Ising model on the NbO net, with J₁, J₂, J₃, J₄, J₄′ and J₆

The infinite NbO net consists of the integer points (x, y, z) with one or two odd coordinates, with metric R² = x² + y² + z². Each site has a spin σ = ±1, and H = Σ J σᵢσⱼ, counting each pair once, with couplings labelled by symmetry class.

class | R² | example | pairs per site
1 | 1 | (1,0,0) to (1,1,0) | 2
2 | 2 | (1,0,0) to (0,1,0) | 4
3 | 3 | (1,1,0) to (0,0,1) | 4
4 | 4 | (0,1,0) to (2,1,0), a site at its midpoint | 2
4′ | 4 | (−1,0,0) to (1,0,0), no site at its midpoint | 1
6 | 6 | (2,1,0) to (0,0,1) | 8

Bound the ground-state energy per site, E₀, for (J₁, J₂, J₃, J₄, J₄′, J₆) = (−20, 11, 6, 12, −12, 11), (5, 1, −1, 1, 1, 1), (10, 8, 6, 10, 6, −1), (12, 4, 1, 4, 6, −1) and (−12, 7, 6, 3, 1, −4).

With spatial averages C = ⟨σᵢσⱼ⟩, the energy per site is E = 2J₁C₁ + 4J₂C₂ + 4J₃C₃ + 2J₄C₄ + J₄′C₄′ + 8J₆C₆. An inequality that holds in every state of a small cluster can be averaged over all the cluster's symmetry images. That makes it a linear constraint on these moments in any configuration, periodic or not. Below, a, b, c, … are the values on a cluster's sites, in order, and brackets give the classes of their pairs. Each step adds a constraint that the last optimum violates, and minimizes E again. The steps were picked from a wider search, with the final certificate known.

For (−20, 11, 6, 12, −12, 11), E = −40C₁ + 44C₂ + 24C₃ + 24C₄ − 12C₄′ + 88C₆. Term by term, E ≥ −232 at the moments (C₁, C₂, C₃, C₄, C₄′, C₆) = (1, −1, −1, −1, 1, −1).
On the equilateral triangle a (1,2,0), b (0,0,1), c (2,1,2) [all pairs in class 6], ⟨(a+b+c)²⟩ = 3 + 6C₆ ≥ 1, as the sum is odd, so L₁ = 1 + 3C₆ ≥ 0. It was −2 at the last optimum; now linear programming gives E ≥ −520/3 at (1, −1, −1, −1, 1, −1/3).
On the right triangle a (1,0,0), b (0,1,0), c (1,1,0) [ac, bc in class 1; ab in 2], (a+b−c)² ≥ 1 gives L₂ = 1 − 2C₁ + C₂ ≥ 0. It was −2; now E ≥ −400/3 at (0, −1, −1, −1, 1, −1/3).
On (0,1,0), (2,1,0), (1,0,1) [ac, bc in 3; ab in 4], (a+b+c)² ≥ 1 gives L₃ = 1 + 2C₃ + C₄ ≥ 0. It was −2; now E ≥ −328/3 at (0, −1, 0, −1, 1, −1/3).
On (1,0,0), (0,1,0), (0,0,1) [all pairs in class 2], (a+b+c)² ≥ 1 gives L₄ = 1 + 3C₂ ≥ 0. It was −2; now E ≥ −280/3 at (1/3, −1/3, 0, −1, 1, −1/3).
On (0,1,0), (1,1,0), (2,1,0) [ab, bc in 1; ac in 4], (a−b+c)² ≥ 1 gives L₅ = 1 − 2C₁ + C₄ ≥ 0. It was −2/3; now E ≥ −256/3 at (1/3, −1/3, −1/3, −1/3, 1, −1/3).
On the centred square a (1,0,0), b (0,1,0), c (1,1,0), d (2,1,0), e (1,2,0) [ac, bc, cd, ce in 1; ab, ad, be, de in 2; ae, bd in 4], ⟨(a+b−c+d+e)²⟩ = 5 − 8C₁ + 8C₂ + 4C₄ ≥ 1, so L₆ = 1 − 2C₁ + 2C₂ + C₄ ≥ 0. It was −2/3; now E ≥ −232/3 at (1/3, −1/3, −2/3, 1/3, 1, −1/3).
The certificate is E + 232/3 = (88/3)L₁ + 8L₂ + 12L₃ + 4L₄ + 12L₆ + 12(1 − C₄′), in which no term is negative. From above, a search of periodic cells suggests σ = −1 only at (0,1,0), (0,0,1), (0,1,1), (0,0,3), (1,0,3), (0,1,3), with periods (0,2,0), (2,0,2), (2,0,−2) (12-site cell). Per cell 8 of 24, 32 of 48, 40 of 48, 8 of 24, 0 of 12 and 64 of 96 pairs are antiparallel, which matches the optimum, so E₀ = −232/3.
Relative to the ordering energy (a uniformly random configuration’s energy minus this one’s), 232/3, the gap went 200%, 124%, 72%, 41%, 21%, 10%, 0, and dropping one constraint reopens it to 76% (L₁), 6.9% (L₂), 17% (L₃), 10% (L₄) or 10% (L₆). For general couplings the multipliers are 8J₆/3 on L₁, 2J₃ − J₁ − 2J₄ on L₂, 2J₃ on L₃, (J₁ + 4J₂ + 2J₃ − 2J₄)/3 on L₄, 2J₄ − 2J₃ on L₆ and −J₄′ on (1 − C₄′). Varying J₂ alone, the proof holds for J₂ ≥ 8.

For (5, 1, −1, 1, 1, 1), E = 10C₁ + 4C₂ − 4C₃ + 2C₄ + C₄′ + 8C₆. With L₁ to L₆, E ≥ −21 at (−1, −1/3, 1, −1, −1, −1/3).
On the sites of L₂, (a+b+c)² ≥ 1 gives L₇ = 1 + 2C₁ + C₂ ≥ 0. It was −4/3; now E ≥ −47/3 at (−1, 1, 1, −1, −1, −1/3).
On the sites of L₃, (a+b−c)² ≥ 1 gives L₈ = 1 − 2C₃ + C₄ ≥ 0. It was −2; now E ≥ −35/3 at (−1, 1, 1, 1, −1, −1/3).
On (−1,0,0), (1,0,0), (0,1,1) [ac, bc in 3; ab in 4′], (a+b−c)² ≥ 1 gives L₉ = 1 − 2C₃ + C₄′ ≥ 0. It was −2, but (−1, 1, 0, −1, −1, −1/3) still reaches −35/3.
On the sites of L₅, (a+b+c)² ≥ 1 gives L₁₀ = 1 + 2C₁ + C₄ ≥ 0. It was −2; now E ≥ −29/3 at (−1, 1, 1, 1, 1, −1/3).
On a (1,−1,0), b (1,0,0), c (1,1,0), d (0,0,1), e (2,0,1) [ab, bc in 1; bd, be in 2; ad, ae, cd, ce in 3; ac, de in 4], ⟨(a+b+c−d−e)²⟩ = 5 + 4C₁ − 4C₂ − 8C₃ + 4C₄ ≥ 1, so L₁₁ = 1 + C₁ − C₂ − 2C₃ + C₄ ≥ 0. It was −2, but (−1/3, −1/3, 1/3, −1/3, −1/3, −1/3) still reaches −29/3.
On a (2,0,−1), b (0,−1,0), c (1,0,0), d (0,1,0), e (2,0,1) [ac, bc, cd, ce in 2; ae, bd in 4′; ab, ad, be, de in 6], ⟨(a+b+c+d+e)²⟩ = 5 + 8C₂ + 4C₄′ + 8C₆ ≥ 1, so L₁₂ = 1 + 2C₂ + C₄′ + 2C₆ ≥ 0. It was −2/3; now E ≥ −9 at (−5/9, 1/9, 2/9, 1/9, −5/9, −1/3).
The certificate is E + 9 = 2L₁ + 4L₇ + 2L₁₁ + L₁₂. Take σ = −1 only at (0,1,0), (1,1,0), (0,0,1), (1,0,1), (0,1,2), (1,0,3), with periods (2,2,0), (2,0,2), (0,2,2) (12-site cell). Per cell 16 of 24, 32 of 48, 8 of 48, 8 of 24, 4 of 12 and 64 of 96 pairs are antiparallel, and the moments are (−1/3, −1/3, 2/3, 1/3, 1/3, −1/3), so E₀ = −9.
Relative to the ordering energy, 9, the gap went 133%, 74%, 30%, 30%, 7.4%, 7.4%, 0, and dropping one constraint reopens it to 44% (L₁), 59% (L₇), 7.4% (L₁₁) or 7.4% (L₁₂). The simpler choice of σ = −1 only where x + z ≡ 0 mod 2 (3-site cell) has moments (−1/3, −1/3, 1, 1, 1, −1/3), so the certificate's nonzero term is L₁₂ = 2/3, and it lies 2/3 above the lower bound.

For (10, 8, 6, 10, 6, −1), E = 20C₁ + 32C₂ + 24C₃ + 20C₄ + 6C₄′ − 8C₆. With L₁ to L₁₂, E ≥ −46 at (−1/3, −1/3, −1/3, −1/3, −1, 1).
On the sites of L₉, (a+b+c)² ≥ 1 gives L₁₃ = 1 + 2C₃ + C₄′ ≥ 0. It was −2/3; now E ≥ −130/3 at (−1/6, −1/3, −1/6, −2/3, −2/3, 1).
On (1,0,0), (0,1,0), (2,1,0) [ab, ac in 2; bc in 4], (a+b+c)² ≥ 1 gives L₁₄ = 1 + 2C₂ + C₄ ≥ 0. It was −1/3; now E ≥ −42 at (−1/3, −1/3, −1/3, −1/3, −1/3, 1).
On (1,2,0), (0,0,1), (2,0,1) [bc in 4; ab, ac in 6], (b+c−a)² ≥ 1 gives L₁₅ = 1 + C₄ − 2C₆ ≥ 0. It was −4/3; now E ≥ −110/3 at (−1/3, −1/3, −1/3, −1/3, −1/3, 1/3).
On the sites of L₆, ⟨(a+b+c+d+e)²⟩ = 5 + 8C₁ + 8C₂ + 4C₄ ≥ 1, so L₁₆ = 1 + 2C₁ + 2C₂ + C₄ ≥ 0. It was −2/3; now E ≥ −30 at (−1/3, −1/3, −2/3, 1/3, 1/3, 2/3).
On the sites of L₁₁, ⟨(a+b+c+d+e)²⟩ = 5 + 4C₁ + 4C₂ + 8C₃ + 4C₄ ≥ 1, so L₁₇ = 1 + C₁ + C₂ + 2C₃ + C₄ ≥ 0. It was −2/3; now E ≥ −28 at (0, −1/3, −1/6, −1/3, −2/3, 1/3).
On (−1,0,0), (1,0,0), (0,1,0) [ac, bc in 2; ab in 4′], (a+b+c)² ≥ 1 gives L₁₈ = 1 + 2C₂ + C₄′ ≥ 0. It was −1/3; now E ≥ −26 at (−1/3, −1/3, −1/3, 1/3, −1/3, 2/3).
The certificate is E + 26 = 4L₁₅ + 4L₁₆ + 12L₁₇ + 6L₁₈. Take σ = −1 only at (1,0,0), (1,1,0), (0,0,1), (0,1,2), (1,0,3), (0,1,3), with periods (2,2,0), (2,0,2), (0,2,2) (12-site cell). Per cell 12 of 24, 24 of 48, 24 of 48, 24 of 24, 12 of 12 and 48 of 96 pairs are antiparallel, and the moments are (0, 0, 0, −1, −1, 0), so E₀ = −26.
Relative to the ordering energy, 26, the gap went 77%, 67%, 62%, 41%, 15%, 7.7%, 0, and dropping one constraint reopens it to 31% (L₁₅), 10% (L₁₆), 15% (L₁₇) or 7.7% (L₁₈). The simpler choice of σ = −1 only where y ≡ 0 mod 2 (6-site cell) has moments (1/3, −1/3, −1, 1, 1, −1/3), so the certificate's nonzero terms are L₁₅ = 8/3, L₁₆ = 2 and L₁₈ = 4/3, and it lies 4·(8/3) + 4·2 + 6·(4/3) = 80/3 above the lower bound.

For (12, 4, 1, 4, 6, −1), E = 24C₁ + 16C₂ + 4C₃ + 8C₄ + 6C₄′ − 8C₆. With L₁ to L₁₈, E ≥ −22 at (−1/2, 0, 0, 0, −1, 1/2).
On (−1,0,0), (1,0,0), (0,2,1) [ab in 4′; ac, bc in 6], (a+b−c)² ≥ 1 gives L₁₉ = 1 + C₄′ − 2C₆ ≥ 0. It was −1; now E ≥ −18 at (−1/2, 0, −1/4, 0, −1/2, 1/4).
The certificate is E + 18 = 4L₇ + 2L₁₀ + 2L₁₃ + 6L₁₆ + 4L₁₉. Take σ = −1 only at (1,0,0), (0,1,0), (3,1,0), (1,2,0), (0,0,1), (2,0,1), (2,1,1), (1,2,1), (0,3,1), (0,1,2), (1,1,2), (1,0,3), with periods (2,2,2), (2,−2,2), (−2,2,2) (24-site cell). Per cell 36 of 48, 48 of 96, 48 of 96, 24 of 48, 24 of 24 and 96 of 192 pairs are antiparallel, and the moments are (−1/2, 0, 0, 0, −1, 0), so E₀ = −18.
Relative to the ordering energy, 18, the gap went 22%, 0, and dropping one constraint reopens it to 22% (L₇), 7.4% (L₁₀), 5.6% (L₁₃), 15% (L₁₆) or 22% (L₁₉). The simpler choice of σ = −1 only at (1,0,0), (1,1,0), (0,0,1), (0,1,2), (1,0,3), (0,1,3), with periods (2,2,0), (2,0,2), (0,2,2) (12-site cell) has moments (0, 0, 0, −1, −1, 0), so the certificate's nonzero term is L₇ = 1, and it lies 4·1 = 4 above the lower bound.

For (−12, 7, 6, 3, 1, −4), E = −24C₁ + 28C₂ + 24C₃ + 6C₄ + C₄′ − 32C₆. With L₁ to L₁₉, E ≥ −199/3 at (1/3, −1/3, −1, 1, 1, 1).
On a (1,0,0), b (0,1,0), c (2,1,0), d (1,2,0), e (0,0,1), f (2,0,1), g (0,1,1), k (1,2,1), l (2,2,1), m (1,0,2), o (0,1,2), p (2,1,2), r (1,2,2), add these lines, whose means follow the arrows:
  2(ab + ac + af + bd + cd + cf + fm + fp + mo + mp + or + pr) + ae + be + cl + dl + em + eo + lp + lr → 32C₂
  2(ag + bk + ck + dg + gm + gr + ko + kp) → 16C₃
  2(ad + bc + mr + op) → 8C₄
  −(al + bl + ce + de + ep + er + lm + lo) − 2(ao + ap + bf + bm + br + cm + cr + df + do + dp + fo + fr) → −32C₆
Over 2¹³ states the least sum is −24, so L₂₀ = 3 + 4C₂ + 2C₃ + C₄ − 4C₆ ≥ 0. It was −10/3; now E ≥ −53 at (3/4, 1/2, −1, 1, 1, 1).
On a (−1,0,−1), b (0,0,−1), c (1,0,−1), d (−1,−1,0), e (0,−1,0), f (1,−1,0), g (−1,0,0), k (1,0,0), l (−1,1,0), m (0,1,0), o (1,1,0), p (−1,0,1), r (0,0,1), s (1,0,1), add:
  −(ab + ag + bc + ck + de + dg + ef + fk + gl + gp + ko + ks + lm + mo + pr + rs) → −16C₁
  bg + bk + eg + ek + gm + gr + km + kr → 8C₂
  ae + am + bd + bf + bl + bo + ce + cm + dr + ep + es + fr + lr + mp + ms + or → 16C₃
  2(ap + cs + dl + fo) → 8C₄
  2(br + em) → 4C₄′
  −2(af + ao + cd + cl + ds + fp + ls + op) → −16C₆
  ak + cg + dk + fg + go + gs + kl + kp − (ar + bp + bs + cr + dm + el + eo + fm) → 0, in a further class 5, with R² = 5
Over 2¹⁴ states the least sum is −12, so L₂₁ = 3 − 4C₁ + 2C₂ + 4C₃ + 2C₄ + C₄′ − 4C₆ ≥ 0. It was −4; now E ≥ −37 at (1/2, 0, 0, 1, 1, 1).
On a (0,−1,−1), b (0,0,−1), c (1,0,−1), d (2,0,−1), e (0,1,−1), f (0,−1,0), g (1,−1,0), k (2,−1,0), l (1,0,0), m (0,1,0), o (1,1,0), p (2,1,0), r (0,−1,1), s (0,0,1), t (1,0,1), u (2,0,1), v (0,1,1), add:
  −2(ab + af + bc + be + cd + cl + em + fg + fr + gk + gl + lo + lt + mo + mv + op + rs + st + sv + tu) → −40C₁
  2(bf + bl + bm + fl + fs + lm + ls + ms) + ac + ag + ce + cg + co + eo + gr + gt + ot + ov + rt + tv → 28C₂
  2(bg + bo + cf + cm + ft + gs + mt + os) + ck + cp + dg + do + gu + kt + ou + pt → 24C₃
  −(bk + bp + df + dm + fu + ks + mu + ps) − 3(ao + at + cr + cv + eg + et + gv + or) → −32C₆
  2(bt + cs + fo + gm) − (ad + ak + de + ep + kr + pv + ru + uv) → 0, in class 5
Over 2¹⁷ states the least sum is −36, so L₂₂ = 9 − 10C₁ + 7C₂ + 6C₃ − 8C₆ ≥ 0. It was −4; now E ≥ −31 at (0, 0, −5/6, 2/3, 1, 1/2).
On a cluster of 16 sites, optimized weights (not listed), checked on all 2¹⁶ states, give L₂₃ = 67 − 56C₁ + 41C₂ + 56C₃ − 2C₄′ − 70C₆ ≥ 0. It was −50/3; now E ≥ −457/15 at (29/120, −1/3, −37/120, 3/20, 23/30, 3/10).
The certificate is E + 457/15 = (29/30)L₄ + (11/10)L₆ + (21/10)L₂₀ + (7/5)L₂₁ + (1/2)L₂₂ + (1/5)L₂₃. Take σ = +1 only at (0,0,−1), (0,1,−1), (0,−1,0), (0,1,0), (0,3,0), (0,−1,1), (0,0,1), (0,1,1), (1,2,2), (0,0,3), with periods (2,0,0), (1,3,3), (1,3,−3) (27-site cell). Per cell 20 of 54, 72 of 108, 72 of 108, 20 of 54, 0 of 27 and 80 of 216 pairs are antiparallel, and the moments are (7/27, −1/3, −1/3, 7/27, 1, 7/27), so −457/15 ≤ E₀ ≤ −791/27. The gap, (11/10)·(2/27) + (21/10)·(2/9) + (7/5)·(4/9) = 158/135, comes from L₆ = 2/27, L₂₀ = 2/9 and L₂₁ = 4/9. The search did not close it.
Relative to the ordering energy, 791/27, the gap went 126%, 81%, 26%, 5.8%, 4.0%, and dropping one constraint widens it to 5.0% (L₄), 4.6% (L₆), 8.1% (L₂₀), 11% (L₂₁), 5.0% (L₂₂) or 5.8% (L₂₃). The simpler choice of σ = −1 only at (−1,0,0), (1,0,0), (−1,0,1), (0,0,1), (1,0,1), (0,0,3), with periods (0,2,0), (2,0,−2), (1,1,3) (12-site cell) has moments (1/3, −1/3, −1/2, 1/3, 1/3, 0), so the certificate's nonzero terms are L₂₀ = 1, L₂₂ = 1/3 and L₂₃ = 6, and it lies (21/10)·1 + (1/2)·(1/3) + (1/5)·6 = 52/15 above the lower bound.

The searches whose results were kept took 4 s.